Moment hierarchy for the spin-1/2 XYZ model on the bilayer square-kagome lattice, J = (1, 1, 1, 1), η = 0.5, Δ = −0.3

Spins 1/2 with Pauli matrices X, Y, Z sit on the infinite bilayer square-kagome lattice. Its 2D cell has twelve sites (A1 to A4, B1 to B8), and B4(0,1) is B4 shifted by (0,1) cells. Each cell's 30 bonds form four symmetry classes:
class 1, J₁ = 1: A1–B1, A1–B2, A1–B4(0,1), A1–B5(0,1), A2–B3, A2–B6(0,1), A2–B7, A2–B8(0,1), A3–B1, A3–B2(−1,0), A3–B4, A3–B5(−1,0), A4–B3(−1,0), A4–B6, A4–B7, A4–B8(−1,0) (in a layer, making separate nets)
class 2, J₂ = 1: B1–B2, B1–B4, B2–B5, B3–B7, B3–B8, B4–B5, B6–B7, B6–B8 (in a layer, making squares)
class 3, J₃ = 1: A1–A2, A3–A4 (rungs, making dimers)
class 4, J₄ = 1: B1–B7, B2–B3, B4–B6, B5–B8 (rungs, making dimers)
H = Σ J (XᵢXⱼ + η YᵢYⱼ + Δ ZᵢZⱼ) counts each bond once, with η = 0.5 and Δ = −0.3. Bound the ground-state energy per site, e.

Bounds and proved ranges are rounded outwards (lower ends down, upper ends up). Gaps and percentages come from the printed numbers.

Let x₁, x₂, x₃, x₄ be the means of ⟨XX⟩ over each class, y₁, y₂, y₃, y₄ those of ⟨YY⟩ over each class and z₁, z₂, z₃, z₄ those of ⟨ZZ⟩ over each class. Then e = (4/3)x₁ + (2/3)x₂ + (1/6)x₃ + (1/3)x₄ + (2/3)y₁ + (1/3)y₂ + (1/12)y₃ + (1/6)y₄ − 0.4 z₁ − 0.2 z₂ − 0.05 z₃ − 0.1 z₄. One bond splits into blocks with ZZ = −1 and 1, with levels −1.2, 1.8, −0.8, 0.2. Term by term, e ≥ −(5/2) × 1.2 = −3.0000.

Any state bounds e from above. These repeat a unit along the given cell vectors, perhaps with commuting or disjoint gates on top, so that interval arithmetic can evaluate them on the infinite lattice.
optimized unit | repeated by | e ≤
twelve unentangled spins | (1,0) (0,1) | −1.2 + 10⁻⁶
twelve spins with 30 commuting gates exp(−iθSᶻSᶻ), one a bond, in local axes | (1,0) (0,1) | −1.2353
one 12-site cluster | (1,0) (0,1) | −1.2611
two 12-site clusters joined by six 4-site gates | (1,0) (0,2) | −1.2668

The matrix ⟨P†Q⟩ over any list of operators is positive semidefinite in every state. A ground state averaged over symmetries keeps its energy, so entries can be equated under translations and 16 point operations, and many vanish or coincide by spin symmetries and time reversal. Optimizing over the remaining entries, or moments, is a semidefinite program, whose dual certificate is verified in interval arithmetic. Lists are centred on A1 and B1, with 1 included, and reach is the sum of an operator's sites' distances from the centre, in bonds. For example, with A1, B1, A2, B2 as sites 0 to 3, the matrix's real part includes
P \ Q | X₀ | X₁ | X₂ | iZ₀Y₂ | iZ₀Y₃
X₀ | 1 | x₁ | x₃ | y₃ | y₁
X₁ | x₁ | 1 | ⟨X₁X₂⟩ | 0 | 0
X₂ | x₃ | ⟨X₁X₂⟩ | 1 | −z₃ | 0
iZ₀Y₂ | y₃ | 0 | −z₃ | 1 | ⟨Y₂Y₃⟩
iZ₀Y₃ | y₁ | 0 | 0 | ⟨Y₂Y₃⟩ | 1

rung | operators added (how many at each centre) | moments | e ≥ | relative gap to −1.2668 | seconds
1 | X, Y, Z to reach 1 (18+18); H's own bond strings to reach 1 (15+15) | 33 | −1.5991 | 26% | <0.1
2 | X, Y, Z to reach 4 (192+195); H's own bond strings to reach 4 (93+87) | 1254 | −1.3461 | 6.3% | 2
3 | other Pauli strings on bonds to reach 2 (42+42) | 1323 | −1.3230 | 4.4% | 2
4 | X, Y, Z to reach 8 (774+771); other Pauli strings on bonds to reach 4 (186+174) | 3417 | −1.3221 | 4.4% | 39

Starting from rung 3's −1.3230, each group of operators is either dropped or extended by one shell, and the extensions' gains were used to choose rung 4:
operators | e ≥ if dropped | next reach (how many) | moments | e ≥ if extended
X, Y, Z | −1.3461 | 5 (306+300) | 1527 | −1.3225
H's own bond strings | −1.5091 | 5 (177+168) | 2466 | −1.3230
other Pauli strings on bonds | −1.3461 | 3 (138+138) | 2016 | −1.3225
Dropping H's own bond strings costs most, 0.1861 or 331% of that rung's gap.

Rung 4 raises the −3.0000 found by hand to −1.3221, with a separate certificate that isn't printed. So −1.3221 ≤ e ≤ −1.2668, which is 0.0668 to 0.1221 below the unentangled state's −1.2. Diagonalizing 12 sites with periods (1,0) (0,1) gives an uncertified −1.2752. Minimizing and maximizing a mean under rung 3 and e ≤ −1.2668 bounds it too.
symmetry-averaged mean | rung 4, uncertified | best trial state | proved range
x₁ | −0.307 | −0.595 | −0.893 to 0.017
x₂ | −0.321 | 0.244 | −0.977 to 0.828
x₃ | −0.932 | −0.979 | not run
x₄ | −0.931 | −0.914 | not run
y₁ | −0.155 | −0.052 | not run
y₂ | −0.161 | −0.222 | not run
y₃ | −0.732 | −0.096 | not run
y₄ | −0.730 | −0.660 | not run
z₁ | −0.011 | −0.012 | not run
z₂ | −0.015 | 0.037 | not run
z₃ | −0.665 | −0.079 | not run
z₄ | −0.662 | −0.580 | −0.799 to 0.139
XX on A1–B3 (2 steps) | 0.310 | not run | −0.035 to 0.893
XX on A1–B4 (2 steps) | 0.077 | not run | −0.889 to 0.656
XX on A1–B6 (3 steps) | −0.077 | not run | −0.658 to 0.889
XX on A1–A4 (3 steps) | −0.172 | not run | not run
XX on A1–B3(−1,0) (4 steps) | 0.082 | not run | not run

At other values of Δ, rung 3 and a state with commuting gates, its repeating unit and angles chosen afresh for each row, give these bounds, beside some of the rung's uncertified means:
Δ | e ≥ | e ≤ | relative gap | z₁ | z₂ | z₃ | z₄ | XX on A1–B3
−0.9 | −2.3058 | −2.2871 | 0.82% | 0.97 | 0.97 | 0.97 | 0.97 | 0.04
−0.7 | −1.8290 | −1.7958 | 1.8% | 0.93 | 0.93 | 0.94 | 0.94 | 0.08
−0.5 | −1.3950 | −1.3246 | 5.3% | 0.73 | 0.73 | 0.84 | 0.84 | 0.18
−0.1 | −1.4142 | −1.2671 | 12% | −0.11 | −0.11 | −0.64 | −0.63 | 0.30
0.1 | −1.5321 | −1.3220 | 16% | −0.17 | −0.17 | −0.61 | −0.60 | 0.29
0.5 | −1.8181 | −1.4686 | 24% | −0.24 | −0.25 | −0.58 | −0.58 | 0.26